Ising model on the trillium lattice, with J₁, J₃ and h

The infinite trillium lattice has sites (2,1,−1), (0,0,0), (−1,2,1), (1,−1,2), repeated with periods (4,0,0), (0,4,0) and (0,0,4), with metric R² = x² + y² + z². Each site has a spin σ = ±1, and H = Σ J σᵢσⱼ − Σ h σᵢ, counting each pair once, with couplings labelled by symmetry class.

class | R² | example | pairs per site
1 | 6 | (2,1,−1) to (0,0,0) | 3
3 | 16 | (0,0,0) to (4,0,0) | 3

Bound the ground-state energy per site, E₀, for (J₁, J₃, h) = (3, −1, 5), (2, 1, 14), (2, 2, 1), (−4, 1, 2), (5, 1, 10) and (3, 1, 8).

With spatial averages M = ⟨σ⟩ and C = ⟨σᵢσⱼ⟩, the energy per site is E = 3J₁C₁ + 3J₃C₃ − hM. An inequality that holds in every state of a small cluster can be averaged over all the cluster's symmetry images. That makes it a linear constraint on these moments in any configuration, periodic or not. Below, a, b, c, … are the values on a cluster's sites, in order, and brackets give the classes of their pairs. Each step adds a constraint that the last optimum violates, and minimizes E again. The steps were picked from a wider search, with the final certificate known.

For (3, −1, 5), E = −5M + 9C₁ − 3C₃. Term by term, E ≥ −17 at the moments (M, C₁, C₃) = (1, −1, 1).
On the pair a (2,1,−1), b (0,0,0) [in class 1], L₁ = ⟨(1−a)(1−b)⟩ = 1 − 2M + C₁ ≥ 0. It was −2 at the last optimum; now linear programming gives E ≥ −12 at (0, −1, 1).
On the equilateral triangle a (−2,1,−1), b (0,0,0), c (−1,2,1) [all pairs in class 1], ⟨(a+b+c)²⟩ = 3 + 6C₁ ≥ 1, as the sum is odd, so L₂ = 1 + 3C₁ ≥ 0. It was −2; now E ≥ −23/3 at (1/3, −1/3, 1).
On a (2,1,−1), b (0,0,0), c (4,0,0), d (3,−2,1), e (3,2,1), f (1,−1,2), g (2,1,3) [ab, ac, ae, bf, cd, ce, df, eg, fg in class 1; ad, af, bd, be, bg, cf, cg, dg, ef in a further class 2, with R² = 14; ag, bc, de in 3], ⟨(2b+2d+2f+2g−a−c−e−2)²⟩ = 23 − 20M + 18C₁ − 12C₃ ≥ 1, so L₃ = 11 − 10M + 9C₁ − 6C₃ ≥ 0. It was −4/3; now E ≥ −7 at (1/3, −1/3, 7/9).
On a (2,1,−1), b (0,0,0), c (4,0,0), d (3,−2,1), e (1,−1,2), add these lines, whose means follow the arrows:
  −(b + c) − 2(a + d + e) → −8M
  4(be + cd) + 2de + ab + ac → 12C₁
  −6bc → −6C₃
  2(ad + ae) − 2(bd + ce) → 0, in class 2
Over 2⁵ states the least sum is −10, so L₄ = 5 − 4M + 6C₁ − 3C₃ ≥ 0. It was −2/3; now E ≥ −19/3 at (1/3, −1/3, 5/9).
The certificate is E + 19/3 = (1/2)L₁ + (5/6)L₂ + L₄, in which no term is negative. From above, a search of periodic cells suggests σ = −1 only where z ≡ 0 mod 3 (12-site cell). Per cell 24 of 36 and 8 of 36 pairs are antiparallel, which matches the optimum, so E₀ = −19/3.
Relative to the ordering energy (a uniformly random configuration’s energy minus this one’s), 19/3, the gap went 168%, 89%, 21%, 11%, 0, and dropping one constraint reopens it to 11% (L₁), 26% (L₂) or 11% (L₄). For general couplings the multipliers are (4J₃ + h)/2 on L₁, (6J₁ + 8J₃ − h)/6 on L₂ and −J₃ on L₄. Varying h alone, the proof holds for 4 ≤ h ≤ 10. Below 4 the structure is beaten by σ = −1 only where z ≡ 0 mod 2 (4-site cell), with moments (0, −1/3, 1). Above 10 it is beaten by σ = −1 only where x ≡ 3 mod 4 (4-site cell), with moments (1/2, 0, 1).

For (2, 1, 14), E = −14M + 6C₁ + 3C₃. With L₁ to L₄, E ≥ −11 at (1, 1, −1).
On (0,0,0), (4,0,0) [in class 3], L₅ = ⟨(1−a)(1−b)⟩ = 1 − 2M + C₃ ≥ 0. It was −2; now E ≥ −23/3 at (1/3, −1/3, −1/3).
On a (1,−1,−2), b (2,1,−1), c (0,0,0), d (4,0,0), e (−1,2,1), f (3,2,1), g (2,1,3) [ab, ac, bc, bd, bf, ce, df, fg in 1; ad, be, cf, cg, dg, eg in 2; bg, cd, ef in 3; ae, af in a further class 4, with R² = 22; ag, de in a further class 5, with R² = 30], ⟨(a+3b+c+d−e+f+g−2)²⟩ = 19 − 28M + 28C₁ + 6C₃ ≥ 1, so L₆ = 9 − 14M + 14C₁ + 3C₃ ≥ 0. It was −4/3; now E ≥ −37/5 at (2/5, −1/5, −1/5).
On a (2,1,−1), b (0,0,0), c (4,0,0), d (3,2,1), e (2,1,3), add:
  −(b + e) − 2(a + c + d) → −8M
  2(ac + ad + cd + de) + ab → 9C₁
  ae + bc → 2C₃
  ce − be → 0, in class 2
Over 2⁵ states the least sum is −5, so L₇ = 5 − 8M + 9C₁ + 2C₃ ≥ 0. It was −2/5; now E ≥ −51/7 at (3/7, −1/7, −1/7).
On a (2,1,−1), b (0,0,0), c (4,0,0), d (3,2,1), e (1,3,2), f (2,1,3), add:
  −(b + e) − 2(a + c + d + f) → −10M
  ab + ac + ad + cd + de + df + ef → 7C₁
  af + bc → 2C₃
  cf − be → 0, in class 2
Over 2⁶ states the least sum is −5, so L₈ = 5 − 10M + 7C₁ + 2C₃ ≥ 0. It was −4/7; now E ≥ −7 at (1/2, 0, 0).
The certificate is E + 7 = (5/2)L₁ + 2L₅ + (1/2)L₈. Take σ = −1 only where 2x + 2y + z ≡ 0, 1, 11 mod 12 (12-site cell). Per cell 18 of 36 and 18 of 36 pairs are antiparallel, which matches the optimum, so E₀ = −7.
Relative to the ordering energy, 7, the gap went 57%, 9.5%, 5.7%, 4.1%, 0, and dropping one constraint reopens it to 17% (L₁), 57% (L₅) or 4.1% (L₈). The simpler choice of σ = +1 everywhere has moments (1, 1, 1), so the certificate's nonzero term is L₈ = 4, and it lies (1/2)·4 = 2 above the lower bound.

For (2, 2, 1), E = −M + 6C₁ + 6C₃. With L₁ to L₈, E ≥ −8 at (0, −1/3, −1).
On (2,1,−1), (0,0,0), (4,0,0) [ab, ac in 1; bc in 3], (a+b+c)² ≥ 1 gives L₉ = 1 + 2C₁ + C₃ ≥ 0. It was −2/3; now E ≥ −6 at (0, 0, −1).
The certificate is E + 6 = (1/2)L₅ + 3L₉ + (5/2)(1 + C₃). Take σ = −1 only where x − y + z ≡ 0, 2 mod 8 (8-site cell). Per cell 12 of 24 and 24 of 24 pairs are antiparallel, which matches the optimum, so E₀ = −6.
Relative to the ordering energy, 6, the gap went 33%, 0, and dropping one constraint reopens it to 5.0% (L₅) or 33% (L₉). As C₁ = (1/2)L₉ − (1/2)(1 + C₃), any configuration within ε of E₀ has −(1/5)ε ≤ C₁ ≤ (1/6)ε.

For (−4, 1, 2), E = −2M − 12C₁ + 3C₃. With L₁ to L₉, E ≥ −15 at (0, 1, −1).
On the sites of L₉, (b+c−a)² ≥ 1 gives L₁₀ = 1 − 2C₁ + C₃ ≥ 0. It was −2; now E ≥ −11 at (1, 1, 1).
The certificate is E + 11 = L₅ + 2L₁₀ + 8(1 − C₁). Take σ = +1 everywhere. Per cell 0 of 12 and 0 of 12 pairs are antiparallel, which matches the optimum, so E₀ = −11.
Relative to the ordering energy, 11, the gap went 36%, 0, and dropping one constraint reopens it to 36% (L₁₀). Dropping just L₅ costs nothing. For general couplings the multipliers are h/2 on L₅, (6J₃ − h)/2 on L₁₀ and h − 3J₁ − 6J₃ on (1 − C₁). Varying h alone, the proof holds for 0 ≤ h ≤ 6.

For (5, 1, 10), E = −10M + 15C₁ + 3C₃. With L₁ to L₁₀, E ≥ −23/3 at (1/6, −1/3, −1/3).
On the tetrahedron a (0,0,0), b (3,2,1), c (1,3,2), d (2,1,3) [bc, bd, cd in 1; ab, ac, ad in 2], ⟨(b+c+d−a−1)²⟩ = 5 − 4M + 6C₁ − 6C₂ ≥ 1, so 2 − 2M + 3C₁ − 3C₂ ≥ 0. On the tetrahedron a (2,1,−1), b (0,0,0), c (4,0,0), d (3,2,1) [ab, ac, ad, cd in 1; bd in 2; bc in 3], ⟨(a+b+c+d−1)²⟩ = 5 − 8M + 8C₁ + 2C₃ + 2C₂ ≥ 1, so 2 − 4M + 4C₁ + C₃ + C₂ ≥ 0. Adding these two with weights 1 and 3 cancels C₂ and leaves L₁₁ = 8 − 14M + 15C₁ + 3C₃ ≥ 0. It was −1/3; now E ≥ −52/7 at (1/7, −1/3, −1/3).
On a (3,2,−3), b (1,−1,−2), c (1,3,−2), d (2,1,−1), e (0,0,0), f (4,0,0), g (0,4,0), k (−1,2,1), l (3,2,1), m (1,3,2), add:
  −(a + b + f) − 2(c + e + l) − 3(g + k + m) → −18M
  4(gk + gm + km) + ac + ad + bd + be + cd + cg + de + df + dl + ek + fl + lm → 24C₁
  al + bc + cm + ef + eg + kl → 6C₃
  ce + ck + cl + el + em + gl − 2(dg + dk + dm) → 0, in class 2
Over 2¹⁰ states the least sum is −12, so L₁₂ = 2 − 3M + 4C₁ + C₃ ≥ 0. It was −2/21; now E ≥ −36/5 at (1/5, −1/3, −1/15).
The certificate is E + 36/5 = (4/5)L₂ + (1/5)L₁₁ + (12/5)L₁₂. Take σ = −1 only at (1,3,−2), (0,−4,0), (0,0,0), (4,0,0), (3,2,1), (7,2,1), (3,6,1), (1,−1,2), (1,3,2), (2,−3,3), (−2,1,3), (6,1,3), (−1,2,5), (1,−1,6), (2,1,7), with periods (4,4,4), (4,4,−8), (4,−8,4) (36-site cell). Per cell 72 of 108 and 60 of 108 pairs are antiparallel, and the moments are (1/6, −1/3, −1/9), so −36/5 ≤ E₀ ≤ −7. The gap, (1/5)·(1/3) + (12/5)·(1/18) = 1/5, comes from L₁₁ = 1/3 and L₁₂ = 1/18. The search did not close it.
Relative to the ordering energy, 7, the gap went 9.5%, 6.1%, 2.9%, and dropping one constraint widens it to 14% (L₂), 4.8% (L₁₁) or 6.1% (L₁₂). The simpler choice of σ = −1 only at (0,0,−4), (3,2,−3), (2,5,−1), (−4,0,0), (0,0,0), (8,0,0), (3,2,1), (7,2,1), (1,−1,2), (1,3,2), (−2,1,3), (1,3,6), with periods (−4,4,4), (4,8,0), (4,0,8) (32-site cell) has moments (1/4, −7/24, 0), so the certificate's nonzero terms are L₂ = 1/8, L₁₁ = 1/8 and L₁₂ = 1/12, and it lies (4/5)·(1/8) + (1/5)·(1/8) + (12/5)·(1/12) = 13/40 above the lower bound.

For (3, 1, 8), E = −8M + 9C₁ + 3C₃. With L₁ to L₁₂, E ≥ −26/5 at (1/5, −1/5, −3/5).
On a (1,−1,−2), b (−2,1,−1), c (2,1,−1), d (0,0,0), e (4,0,0), f (0,4,0), g (−1,−2,1), k (−1,2,1), l (3,2,1), m (1,−1,2), o (1,3,2), p (2,1,3), r (0,0,4), add:
  −(e + f + r) − 4(a + b + g + l + o + p) − 5d − 6(c + k + m) → −50M
  6(lo + lp + op) + 3(ac + ad + bd + bk + cd + cl + dg + dk + dm + gm + ko + mp) + 2(ce + fk + mr) + el + fo + pr → 63C₁
  3(am + bc + cp + gk + kl + mo) + 2(de + df + dr) → 24C₃
  2(ck + cm + km) + ab + ag + bg + co + kp + lm − (cf + em + kr) − 3(dl + do + dp) → 0, in class 2
  ak + bm + cg − (eo + fp + lr) → 0, in class 4
Over 2¹³ states the least sum is −35, so L₁₃ = 35 − 50M + 63C₁ + 24C₃ ≥ 0. It was −2; now E ≥ −143/28 at (17/56, −5/28, −5/14).
On a (2,1,−1), b (0,0,0), c (4,0,0), d (4,4,0), e (3,2,1), f (1,−1,2), g (1,3,2), k (5,3,2), l (2,1,3), add:
  −2(d + k) − 3(b + f) − 5(c + g) − 8(a + e + l) → −44M
  4(ac + ae + ce + eg + el + gl) + 3(ab + fl) + de + dk + ek → 33C₁
  4al + 3(bc + fg) + cd + gk → 12C₃
  ad + ag + ck + cl + dg + kl − 3(bg + cf) → 0, in class 2
  ak + dl − 2cg → 0, in class 4
Over 2⁹ states the least sum is −23, so L₁₄ = 23 − 44M + 33C₁ + 12C₃ ≥ 0. It was −15/28; now E ≥ −56/11 at (3/11, −7/33, −1/3).
The certificate is E + 56/11 = (5/33)L₁₁ + (1/11)L₁₃ + (1/33)L₁₄. Take σ = −1 only at (2,1,−5), (1,3,−2), (0,0,0), (0,12,0), (−5,−2,1), (3,2,1), (1,−9,2), (1,−1,2), (−2,1,3), with periods (4,0,4), (0,4,4), (8,8,−8) (24-site cell). Per cell 42 of 72 and 54 of 72 pairs are antiparallel, and the moments are (1/4, −1/6, −1/2), so −56/11 ≤ E₀ ≤ −5. The gap, (5/33)·(1/2) + (1/33)·(1/2) = 1/11, comes from L₁₁ = 1/2 and L₁₄ = 1/2. The search did not close it.
Relative to the ordering energy, 5, the gap went 4.0%, 2.1%, 1.8%, and dropping one constraint widens it to 4.0% (L₁₃) or 2.1% (L₁₄). Dropping just L₁₁ costs nothing. The simpler choice of σ = −1 only where z ≡ 0 mod 3 (12-site cell) has moments (1/3, −1/3, 5/9), so the certificate's nonzero terms are L₁₃ = 32/3 and L₁₄ = 4, and it lies (1/11)·(32/3) + (1/33)·4 = 12/11 above the lower bound.

The searches whose results were kept took 2 s.